Bound states of a waveguide junction with three leads

· · · · · A · ·
· · · · · B C D
· · · E F G · ·
← H I J K · · ·
· L M · N O P ·
· · ↓ · Q · ↓ ·

The lettered columns are 5, 3, 5, 5, 4, 5 and 3 wide, and the rows, from the top, 3, 3, 3, 3, 4 and 5 high. Each arrow continues its row or column to infinity. With hard walls, bound the eigenvalues λₙ of −∇² below the continuum.

Bounds are rounded outwards (lower ones down, upper ones up). Gaps and binding energies come from the printed numbers.

The leads are 3 and 5 wide, so the continuum's edge is π²/25 = 0.3947842. Hersch's method gives each shared border its own number p, and adds p∫ψ² over that border to the energy on one side and −p∫ψ² on the other, which changes nothing in total. Each piece then separates into intervals with these Robin coefficients at their ends (∞ at walls), and λ₁ is at least the lowest piece's level. The table gives each interval's two coefficients and its ground state, with rounded constants and coordinates measured within the piece, and adds up the exact levels, each rounded down.

piece | x ends: ground state | y ends: ground state | level ≥
A | (∞, ∞): sin(πx/4) | (−0.63, ∞): sinh(0.596(3−y)) | 0.616 − 0.355 = 0.261
B | (∞, 0.91): sin(0.633x) | (−0.39, 0.63): sinh(0.368(3−y) + 0.67) | 0.401 − 0.136 = 0.265
C | (−0.91, 0.92): sinh(0.910(5−x) + 2.6) | (∞, ∞): sin(πy/3) | −0.829 + 1.096 = 0.267
D | (−0.92, ∞): sinh(0.912(3−x)) | (∞, ∞): sin(πy/3) | −0.833 + 1.096 = 0.263
E | (∞, −0.04): sin(0.286x) | (−0.13, ∞): sin(0.425(3−y)) | 0.082 + 0.180 = 0.262
F | (0.04, 0.49): sin(0.251(5−x) + 0.47) | (−0.11, ∞): sin(0.442(3−y)) | 0.063 + 0.195 = 0.258
G | (−0.49, ∞): sinh(0.467(4−x)) | (∞, 0.39): sin(0.694y) | −0.219 + 0.481 = 0.262
H | (0.91, −0.04): sin(0.230x + 0.25) | (−0.09, ∞): sin(0.459(3−y)) | 0.052 + 0.210 = 0.262
I | (0.04, −0.37): cosh(0.422x + 0.095) | (0.29, ∞): sin(0.661(3−y)) | −0.179 + 0.437 = 0.258
J | (0.37, −0.31): sinh(0.307x + 1.2) | (∞, 0.13): sin(0.595y) | −0.095 + 0.354 = 0.259
K | (0.31, ∞): sin(0.437(5−x)) | (0.11, 0.11): cos(0.264y − 0.40) | 0.191 + 0.069 = 0.260
L | (∞, −0.08): sin(0.253x) | (∞, 0.09): sin(0.443y) | 0.063 + 0.196 = 0.259
M | (0.08, ∞): sin(0.570(3−x)) | (0.91, −0.29): sinh(0.248y + 0.28) | 0.324 − 0.062 = 0.262
N | (∞, 0.59): sin(0.490x) | (0.38, −0.11): sin(0.137y + 0.35) | 0.239 + 0.018 = 0.257
O | (−0.59, 0.25): cosh(0.594(4−x) + 0.45) | (∞, ∞): sin(πy/4) | −0.354 + 0.616 = 0.262
P | (−0.25, ∞): sinh(0.178(5−x)) | (0.37, ∞): sin(0.542(4−y)) | −0.032 + 0.294 = 0.262
Q | (∞, ∞): sin(πx/5) | (∞, −0.38): sinh(0.360y) | 0.394 − 0.130 = 0.264

The leads at H and M, with p = −0.91, have π²/9 − 0.91² ≥ 0.268 and the lead at P, with p = −0.37, has π²/25 − 0.37² ≥ 0.257. So λ₁ ≥ 0.257.

Cutting off a lead 1.5 widths down with a Robin wall of coefficient κ leaves a tail that costs at least its threshold minus κ². So λₙ is at least the smaller of that and the cut region's n-th level, which finite elements bound by Lehmann–Goerisch. The same functions, with tails that decay at the rate κ, give upper bounds. Binding is the edge minus the upper bound.

n | widest lead's κ | lower | upper | binding/edge | gap/binding
1 | 0.3124 | 0.297144 | 0.297160 | 24.7% | 0.016%
2 | 0.2449 | 0.334779 | 0.334785 | 15.2% | 0.010%

Neumann cuts at the arrows' tails (Robin ones in narrower leads) leave level 3 at or above 0.4043, so exactly two levels lie below the edge. The maps give the trial probabilities in percent (uncertified), with the sign of ψ, or ± where both signs matter.

n = 1, with under 1% in the leads:
 ·  ·  ·  · <1  ·  ·
 ·  ·  ·  · <1 <1 <1
 ·  · 11 17 <1  ·  ·
<1 <1 13 36  ·  ·  ·
<1 <1  · 20  1 <1  ·
 ·  ·  ·  2  ·  ·  ·

n = 2, with 1% in the leads:
  ·   ·   ·   ·  <1   ·   ·
  ·   ·   ·   ·  <1  <1  <1
  ·   ·  <1  <1  <1   ·   ·
+26 +11  <1  <1   ·   ·   ·
+44 +18   ·  <1  <1  <1   ·
  ·   ·   ·  <1   ·   ·   ·